Building a superpotential for a donor with a Gaussian central cell, one function at a time

In the continuum in three dimensions, H = −½∇² + V(r) in atomic units, with V(r) = −1/r − 8e^(−4r²). Bound the lowest level E with ℓ = 0 and with ℓ = 1 by factorizing H. Errors are relative to the binding energy.

Bounds are rounded outwards (lower ones down, upper ones up). Errors come from the printed numbers, unless stated otherwise.

For ℓ = 0 and any φ(r), let A = d/dr − 1/r + φ. On reduced radial functions H = ½A†A + L, where L = V + ½(φ′ + 2φ/r − φ²), so E ≥ inf L (Barta), as A†A ≥ 0. If the solution of Au = 0 has a finite norm and energy, it gives the upper bound ⟨L⟩. Maximizing inf L is a convex problem. Of 27 candidate terms, each step adds the one that does best and can be rounded and proved in interval arithmetic, with near ties going to the shorter formula. A few of the others, picked by rank, are compared with it, using unrounded and uncertified optima. The tables give each step's bounds, L at a few radii, and the time to round and prove the lower bound. Errors are measured from the middle of the node count's interval.

1. Alone, a constant leaves an error of 54%. Using 1/(2 + r) instead would make it 1.4 times as large, and using e^(−0.5r) instead would make it 1.5 times as large. With φ = 2.7, L = 1.7/r − 3.645 − 8e^(−4r²) ≥ −3.69, tightest at r ≈ 0.35 and ∞. Here u = r exp(−2.7r).
2. Adding r e^(−r²) removes 86% of the error. That gain would be 81% as large with r e^(−r), 33% with r/√(0.04 + r²) and under 1% with 1/r. With φ = 1.1 + 3.93r e^(−r²), L = 0.1/r − 0.605 + 5.895e^(−r²) − 4.323r e^(−r²) − 3.93r²e^(−r²) − 7.72245r²e^(−2r²) − 8e^(−4r²) ≥ −2.58, tightest at r ≈ 0.26 and 0.94. Here u = r exp(1.965e^(−r²) − 1.1r).
3. Adding r e^(−4r²) removes 39% of the error. That gain would be 81% as large with r/(0.25 + r²), 35% with r/√(0.04 + r²) and under 1% with 1/r. With φ = 1 + 3.93r e^(−r²) + 0.5r e^(−4r²), L = −0.5 + 5.895e^(−r²) − 3.93r e^(−r²) − 3.93r²e^(−r²) − 7.72245r²e^(−2r²) − 7.25e^(−4r²) − 0.5r e^(−4r²) − 2r²e^(−4r²) − 1.965r²e^(−5r²) − 0.125r²e^(−8r²) ≥ −2.51, tightest at r ≈ 0.33 and 0.87.

A validated node count gives −2.4023 < E < −2.4022.
step | lower | error | upper | error | L(0.08) | L(0.27) | L(0.51) | L(0.87) | L(2) | time
1 | −3.69 | 54% | −2.29 | 4.7% | 9.81 | −3.33 | −3.14 | −2.08 | −2.80 | 5 ms
2 | −2.58 | 7.4% | −2.350 | 2.2% | −1.71 | −2.57 | −2.37 | −2.56 | −0.90 | 20 ms
3 | −2.51 | 4.5% | −2.321 | 3.4% | −2.16 | −2.49 | −2.46 | −2.50 | −0.83 | 30 ms

Refitting without one term multiplies the final unrounded error by ∞ (a constant), 13 (r e^(−r²)) and 1.7 (r e^(−4r²)). At step 2 the dual optimum (uncertified), the lowest-energy distribution that these terms can't rule out, puts probabilities 0.49 and 0.51 at r ≈ 0.27 and 0.95. Its ⟨r⟩ ≈ 0.617 and ⟨V⟩ ≈ −5.39 compare with the true 0.570 and −5.59.

For ℓ = 1, L = V + ½(φ′ + 4φ/r − φ²).

1. Alone, 1/√r leaves an error of 38%. Using 1/(1 + r) instead would make it 1.2 times as large, and using e^(−0.2r) instead would make it 2.3 times as large. With φ = 1.31/√r, L = 2.2925/r^(3/2) − 1.85805/r − 8e^(−4r²) ≥ −0.181, tightest at r ≈ 3.4. Here u = r² exp(−2.62√r).
2. Adding e^(−0.2r) removes 46% of the error. That gain would be 69% as large with r e^(−r²). With φ = 2.4/√r − 1.28e^(−0.2r), L = 4.2/r^(3/2) − 3.88/r − 2.56e^(−0.2r)/r + 3.072e^(−0.2r)/√r + 0.128e^(−0.2r) − 0.8192e^(−0.4r) − 8e^(−4r²) ≥ −0.158, tightest at r ≈ 2.8 and 11. Here u = r² exp(−4.8√r − 6.4e^(−0.2r)).
3. Adding r e^(−0.25r²) removes 15% of the error. That gain would be 50% as large with r e^(−r). With φ = 2.3/√r − 1.13e^(−0.2r) − 0.04r e^(−0.25r²), L = 4.025/r^(3/2) − 3.645/r − 2.26e^(−0.2r)/r + 2.599e^(−0.2r)/√r + 0.113e^(−0.2r) − 0.63845e^(−0.4r) − 0.1e^(−0.25r²) + 0.092√r e^(−0.25r²) + 0.01r²e^(−0.25r²) − 0.0452r e^(−0.05r(4 + 5r)) − 0.0008r²e^(−0.5r²) − 8e^(−4r²) ≥ −0.154, tightest at r ≈ 3.6.

A validated node count gives −0.1313 < E < −0.1312.
step | lower | error | upper | error | L(0.8) | L(2.5) | L(4.3) | L(6.8) | L(10) | time
1 | −0.181 | 38% | −0.107 | 18% | 0.263 | −0.163 | −0.175 | −0.144 | −0.113 | 10 ms
2 | −0.158 | 20% | −0.109 | 17% | 0.115 | −0.156 | −0.149 | −0.149 | −0.156 | 20 ms
3 | −0.154 | 17% | −0.109 | 17% | 0.116 | −0.149 | −0.153 | −0.152 | −0.153 | 40 ms

At step 3 the dual optimum (uncertified), the lowest-energy distribution that these terms can't rule out, puts probabilities 0.0638, 0.6488 and 0.2874 at r ≈ 0.553, 3.63 and 9.60. Its ⟨r⟩ ≈ 5.15 and ⟨V⟩ ≈ −0.474 compare with the true 4.64 and −0.292.

These factorizations alone put the excitation energy between 2.19 and 2.41.